Eleven strictly correlated electrons in a dome-shaped dot

In the continuous plane, eleven electrons have a density ρ ∝ √(1 − r²/4) for r < 2. Pairs at distance d repel with w = 1/d. V is the least mean repulsion of any plan, a joint distribution of the 11 positions with density ρ.

Bounds on V are rounded outwards (lower ones down, upper ones up), and percentages come from the printed numbers unless stated otherwise.

A first bound uses only ∫r²ρ = 11·1.6 = 17.6. As Σ_{i<j} d² = 11Σ|r_i|² − |Σr_i|², the mean d² of the 55 pairs is at most (1/5)·17.6 = 3.52, and since w is falling and convex in d², V is at least 55 times w at that d²: V ≥ 29.3.

Upper bounds. The mean number N(r) within r is 1, 2, … at r = 0.496, 0.708, 0.875, 1.02, 1.15, 1.28, 1.40, 1.52, 1.65, 1.79. Cut ρ into 2200 thin annuli of equal weight, deal them into 200 equally likely configurations, optimize each one's angles and rotate it at random. Placing electrons at N(r) = t, 1 + t, 2 + t, … for 0 < t < 1 gives V ≤ 36.697, the zigzag t, 2 − t, 2 + t, 4 − t, 4 + t, … gives 36.621, and annealing the deal gives 36.576 (8 s).

Lower bounds. Suppose w ≥ g = u(r) + u(r′) + Σ_{l≤L} K_l(r, r′) cos lθ at all radii and mutual angles θ, where each kernel K_l is positive semidefinite. Summed over all pairs and self-pairs, its term is a sum of squared multipole moments, which average at least those of ρ (zero for l > 0). So V ≥ 10∫ρu + ½∬ρρK₀ − ½Σ∫ρK_l(r, r). A semidefinite program finds g in 20 radial splines, and interval arithmetic checks it everywhere, lowering it slightly where needed. Gaps to the best plan are relative to its repulsion:
L | unknowns | V ≥ | gap | time | g at r = r′ = 1.2
0 | 210 | 25.410 | 31% | 5 s | 0.417
1 | 420 | 32.442 | 11% | 6 s | 0.586 + 0.244 cos θ
2 | 630 | 35.004 | 4.3% | 7 s | 0.685 + 0.386 cos θ + 0.118 cos 2θ
3 | 840 | 36.034 | 1.5% | 8 s | 0.752 + 0.491 cos θ + 0.198 cos 2θ + 0.066 cos 3θ
4 | 1050 | 36.409 | 0.46% | 10 s | 0.794 + 0.555 cos θ + 0.251 cos 2θ + 0.105 cos 3θ + 0.032 cos 4θ
6 | 1470 | 36.541 | 0.096% | 16 s | 0.830 + 0.614 cos θ + 0.299 cos 2θ + 0.144 cos 3θ + 0.062 cos 4θ + 0.021 cos 5θ + 0.004 cos 6θ
8 | 1890 | no gain | 0.096% | 21 s | 0.831 + 0.615 cos θ + 0.300 cos 2θ + 0.144 cos 3θ + 0.062 cos 4θ + 0.021 cos 5θ + 0.004 cos 6θ
Terms of g under 0.0005 in size are left out.

So 36.541 ≤ V ≤ 36.576. What follows is uncertified. In the best plan, multipole fluctuations account for 5% of the unrounded gap (l = 0), 4% (l = 1), 9% (l = 2), 5% (l = 3), 4% (l = 4), 4% (l = 5) and 6% (l = 6). The rest is any other l, w − g on the plan's pairs, and discretization.

The bound's derivative approximates the Kantorovich potential v = δV/δρ; a trap −v would balance the repulsion. The last three columns are averages over the best plan, for an electron at r and for the count within r:
r | N(r) | ρ | v − v(1.9) | r² × outward force | distance to nearest neighbour | count's variance
0.22 | 0.20 | 1.3 | 4.06 | 0.03 | 0.90 | 0.16
0.38 | 0.59 | 1.3 | 3.92 | 0.15 | 0.91 | 0.24
0.65 | 1.70 | 1.2 | 3.54 | 0.75 | 0.91 | 0.63
0.84 | 2.78 | 1.2 | 3.15 | 1.66 | 0.92 | 0.39
1 | 3.86 | 1.1 | 2.74 | 2.80 | 0.90 | 0.69
1.1 | 4.59 | 1.1 | 2.45 | 3.68 | 0.93 | 0.73
1.3 | 6.17 | 1.0 | 1.81 | 5.58 | 0.90 | 0.14
1.4 | 6.99 | 0.94 | 1.49 | 6.44 | 0.98 | 0.25
1.5 | 7.82 | 0.87 | 1.16 | 7.15 | 0.99 | 0.61
1.7 | 9.39 | 0.69 | 0.553 | 8.31 | 1.1 | 0.34
1.9 | 10.67 | 0.41 | 0 | 9.28 | 1.1 | 0.35

How closely the rounded series for g follow w at r = r′ = 1.2 (rounded and not yet lowered, they can slightly exceed it):
θ | w | L = 1 | L = 2 | L = 4 | L = 8
15° | 3.192 | 0.822 | 1.160 | 1.638 | 1.823
30° | 1.610 | 0.797 | 1.078 | 1.384 | 1.460
45° | 1.089 | 0.759 | 0.958 | 1.080 | 1.087
60° | 0.833 | 0.708 | 0.819 | 0.825 | 0.828
75° | 0.684 | 0.649 | 0.683 | 0.662 | 0.680
90° | 0.589 | 0.586 | 0.567 | 0.575 | 0.589
105° | 0.525 | 0.523 | 0.483 | 0.523 | 0.525
120° | 0.481 | 0.464 | 0.433 | 0.480 | 0.480
150° | 0.431 | 0.375 | 0.410 | 0.423 | 0.432
180° | 0.417 | 0.342 | 0.417 | 0.417 | 0.417

Each program's dual is a relaxed pair distribution. In any plan 11 + 2⟨Σ_{i<j} cos lθ⟩ is a mean square, but these distributions need to keep it nonnegative only for l ≤ L:
l | L = 1 | L = 2 | L = 4 | L = 8 | plan
1 | 0.4 | 0.1 | 0.1 | 0.1 | 0.1
2 | −94 | 1.5 | 0.3 | 0.2 | 0.2
3 | 41 | −84 | 4 | 2.7 | 2.6
4 | 102 | 48 | 2.7 | 6 | 5
5 | −33 | 19 | −50 | 0.7 | 0.5
6 | −61 | 81 | 65 | 1.7 | 1.3

Some of the plan's configurations, as radii and angles from the outermost, with their repulsion before rounding:
1.8 at 0°, 1.8 at 155°, 1.6 at 288°, 1.6 at 226°, 1.4 at 77°, 1.0 at 120°, 1.0 at 34°, 0.94 at 328°, 0.92 at 186°, 0.75 at 258°, 0.16 at 76°: repulsion 36.2
1.9 at 0°, 1.8 at 171°, 1.6 at 290°, 1.4 at 230°, 1.3 at 82°, 1.1 at 128°, 1.1 at 35°, 0.95 at 334°, 0.78 at 188°, 0.71 at 268°, 0.27 at 74°: repulsion 36.3
2.0 at 0°, 1.8 at 177°, 1.5 at 288°, 1.4 at 83°, 1.3 at 233°, 1.2 at 130°, 1.1 at 35°, 0.97 at 335°, 0.78 at 185°, 0.59 at 271°, 0.35 at 82°: repulsion 36.4
1.7 at 0°, 1.7 at 140°, 1.6 at 268°, 1.4 at 219°, 1.3 at 95°, 1.3 at 49°, 1.2 at 313°, 1.0 at 176°, 0.65 at 3°, 0.59 at 255°, 0.41 at 116°: repulsion 36.9
1.7 at 0°, 1.6 at 140°, 1.5 at 272°, 1.5 at 223°, 1.3 at 94°, 1.3 at 48°, 1.2 at 315°, 1.1 at 180°, 0.60 at 7°, 0.56 at 252°, 0.47 at 122°: repulsion 37.1